A sum of squares for a multi-spin Ising model in a transverse field on an infinite chain with bonds up to third neighbours

Each site has a spin ½ with Pauli matrices X, Y, Z, and a string is a product of these. H is the sum of h over all shifts of the site numbers. Enclose the ground-state energy per site, e₀, for
  (a) h = −Z₁Z₂Z₃ − Z₁Z₂Z₄ − Z₁Z₃Z₄ − 4X₁
  (b) h = −2Z₁Z₂Z₃ − Z₁Z₂Z₄ − 2Z₁Z₃Z₄ − X₁
  (c) h = Z₁Z₂Z₃ + Z₁Z₂Z₄ + Z₁Z₃Z₄ − X₁

Bounds are rounded outwards (lower ones down, upper ones up). Unless stated otherwise, percentages come from the rounded numbers as printed.

(a) Giving each term its own lowest eigenvalue, e₀ ≥ −7. The aim is to write the energy as a constant plus squares A†A, whose means cannot be negative. H is unchanged by shifts. Average the ground state over them, and write ≃ between operators that then have equal means. In A†A, two strings with real coefficients leave a cross term only if they commute, and a relative factor i reverses that. Take
  A₁ = Z₁Y₃Z₄ − 2Y₃Z₄Z₅ + 2Z₃Z₄Y₅
    A₁² = 9 − 4Z₁Z₅ − 8X₃X₅ ≃ 9 − 4Z₁Z₅ − 8X₁X₃
  A₂ = 9 − 2Z₁Z₂Z₄ − 2Z₂Z₃Z₄ − 2Z₂Z₄Z₅ − 4X₂ − 4X₄ − Z₂Z₄
    A₂² = 126 − 36Z₁Z₂Z₄ − 36Z₂Z₃Z₄ − 36Z₂Z₄Z₅ − 72X₂ − 72X₄ − 18Z₂Z₄ + 8Z₁Z₃ + 8Z₁Z₅ + 4Z₁ + 8Z₃Z₅ + 4Z₃ + 4Z₅ + 32X₂X₄ ≃ 126 − 36Z₁Z₂Z₄ − 36Z₁Z₂Z₃ − 36Z₁Z₃Z₄ − 144X₁ − 2Z₁Z₃ + 8Z₁Z₅ + 12Z₁ + 32X₁X₃
  A₃ = 4X₁ − 4X₃ + 3iY₁
    A₃†A₃ = 41 − 32X₁X₃ − 24Z₁
Let W = 4A₁² + 2A₂² + A₃†A₃, and compare it with the energy term by term:
operator | coefficient in W | in 72h
Z₁Z₂Z₃ | 2·(−36) = −72 | −72
Z₁Z₂Z₄ | 2·(−36) = −72 | −72
Z₁Z₃Z₄ | 2·(−36) = −72 | −72
X₁ | 2·(−144) = −288 | −288
Z₁Z₅ | 4·(−4) + 2·8 = 0 | 0
X₁X₃ | 4·(−8) + 2·32 − 32 = 0 | 0
Z₁Z₃ | 2·(−2) = −4 | 0
Z₁ | 2·12 − 24 = 0 | 0
1 | 4·9 + 2·126 + 41 = 329 | 0
So 72h ≃ W − 329 + 4Z₁Z₃. As ⟨W⟩ ≥ 0 and no string's mean exceeds 1 in size, e₀ ≥ (−329 − 4)/72 = −37/8 = −4.625.

For an upper bound, take the state with X₁ = X₂ = 1, repeated every two sites. Only products of the fixed strings have nonzero means, so ⟨Z₁Z₂Z₃⟩ = ⟨Z₁Z₂Z₄⟩ = ⟨Z₁Z₃Z₄⟩ = ⟨Z₂Z₃Z₄⟩ = ⟨Z₂Z₃Z₅⟩ = ⟨Z₂Z₄Z₅⟩ = 0. The terms of h and of its shift by 1 give e₀ ≤ [−4 − 4]/2 = −4.

Hence −4.625 ≤ e₀ ≤ −4, a gap of 16% of the trial energy's depth below the spectrum's mean (at 0). A ring of 12 sites gives −4.167 (uncertified). Of the unrounded lower bound's slack in that ring, in shares rounded to add up, the squares in turn hold 19%, 41%, 25%, and the leftover terms 15%.

(b) Term by term, e₀ ≥ −6. Average as before. Take
  A₁ = X₁ + iY₁
    A₁†A₁ = 2 − 2Z₁
  A₂ = 6 − Z₁Z₂Z₄ − 2Z₁Z₃Z₄ − 2Z₂Z₃Z₄ − X₄ − Z₃Z₄
    A₂² = 47 − 12Z₁Z₂Z₄ − 24Z₁Z₃Z₄ − 24Z₂Z₃Z₄ − 12X₄ − 12Z₃Z₄ + 4Z₂Z₃ + 4Z₁Z₃ + 2Z₁Z₂Z₃ + 8Z₁Z₂ + 4Z₁ + 4Z₂ ≃ 47 − 12Z₁Z₂Z₄ − 24Z₁Z₃Z₄ − 22Z₁Z₂Z₃ − 12X₁ + 4Z₁Z₃ + 8Z₁
Let W = 4A₁†A₁ + A₂²:
operator | in W | in 12h
Z₁Z₂Z₃ | −22 | −24
Z₁Z₂Z₄ | −12 | −12
Z₁Z₃Z₄ | −24 | −24
X₁ | −12 | −12
Z₁ | 4·(−2) + 8 = 0 | 0
Z₁Z₃ | 4 | 0
1 | 4·2 + 47 = 55 | 0
So 12h ≃ W − 55 − 2Z₁Z₂Z₃ − 4Z₁Z₃. Thus e₀ ≥ (−55 − 2 − 4)/12 = −61/12 ≥ −5.0834.

For an upper bound, take the state (unnormalized, with Z = 1 on ↑), repeated every two sites:
  |↑↑⟩ on sites 2 and 3, with ⟨X₂⟩ = ⟨X₃⟩ = 0, ⟨Z₂⟩ = ⟨Z₃⟩ = ⟨Z₂Z₃⟩ = 1
A term's mean is the product of its parts' means in the blocks. The terms of h and of its shift by 1 give e₀ ≤ [−2 − 1 − 2 − 2 − 1 − 2]/2 = −5.

Hence −5.0834 ≤ e₀ ≤ −5, a gap of 1.7% of the trial energy's depth below the spectrum's mean (at 0). A ring of 12 sites gives −5.033. The squares hold 3%, 92%, and the leftover terms 5%.

(c) Term by term, e₀ ≥ −4. Average as before. Take
  A₁ = 4 + 2Z₁Z₂Z₄ + 3Z₁Z₃Z₄ − X₁ − Z₁ − iZ₁Z₃Y₄
    A₁†A₁ = 32 + 16Z₁Z₂Z₄ + 24Z₁Z₃Z₄ − 8X₁ − 8Z₁ + 12Z₂Z₃ − 4Z₂Z₄ − 4Z₂Z₃X₄ − 6Z₃Z₄ − 6X₄ + 2Y₁Z₃Y₄ ≃ 32 + 16Z₁Z₂Z₄ + 24Z₁Z₃Z₄ − 14X₁ − 8Z₁ + 6Z₁Z₂ − 4Z₁Z₃ − 4Z₁Z₂X₃ + 2Y₁Z₃Y₄
  A₂ = 4 + 4Z₂Z₃Z₄ + 2Z₃Z₄Z₅ − 6X₄ + 4iY₄ + iY₁Z₃Z₄ − 2iZ₂Y₄Z₅ + 3iZ₃Y₄Z₅ + 2Z₂Z₅
    A₂†A₂ = 106 + 40Z₂Z₃Z₄ + 68Z₃Z₄Z₅ − 36X₄ + 16Z₂Z₅ + 24Z₂Z₃X₄ + 48Z₄ − 12Y₁Z₃Y₄ − 24Z₂Z₄Z₅ + 24Z₃Z₅ − 12Z₂Z₃ ≃ 106 + 108Z₁Z₂Z₃ − 36X₁ + 16Z₁Z₄ + 24Z₁Z₂X₃ + 48Z₁ − 12Y₁Z₃Y₄ − 24Z₁Z₃Z₄ + 24Z₁Z₃ − 12Z₁Z₂
Let W = 6A₁†A₁ + A₂†A₂:
operator | in W | in 120h
Z₁Z₂Z₃ | 108 | 120
Z₁Z₂Z₄ | 6·16 = 96 | 120
Z₁Z₃Z₄ | 6·24 − 24 = 120 | 120
X₁ | 6·(−14) − 36 = −120 | −120
Z₁ | 6·(−8) + 48 = 0 | 0
Z₁Z₂ | 6·6 − 12 = 24 | 0
Z₁Z₃ | 6·(−4) + 24 = 0 | 0
Z₁Z₂X₃ | 6·(−4) + 24 = 0 | 0
Y₁Z₃Y₄ | 6·2 − 12 = 0 | 0
Z₁Z₄ | 16 | 0
1 | 6·32 + 106 = 298 | 0
So 120h ≃ W − 298 + 12Z₁Z₂Z₃ + 24Z₁Z₂Z₄ − 24Z₁Z₂ − 16Z₁Z₄. Thus e₀ ≥ (−298 − 12 − 24 − 24 − 16)/120 = −187/60 ≥ −3.1167.

For an upper bound, take the uniform mixture with Z₁Z₂Z₃ = Z₁Z₂Z₄ = −1, repeated every two sites. Then ⟨Z₁Z₃Z₄⟩ = ⟨Z₂Z₃Z₄⟩ = ⟨Z₂Z₃Z₅⟩ = ⟨Z₂Z₄Z₅⟩ = −1, ⟨X₁⟩ = ⟨X₂⟩ = 0. The terms of h and of its shift by 1 give e₀ ≤ [−1 − 1 − 1 − 1 − 1 − 1]/2 = −3.

Hence −3.1167 ≤ e₀ ≤ −3, a gap of 3.9% of the trial energy's depth below the spectrum's mean (at 0). A ring of 12 sites gives −3.056. The squares hold 55%, 29%, and the leftover terms 16%.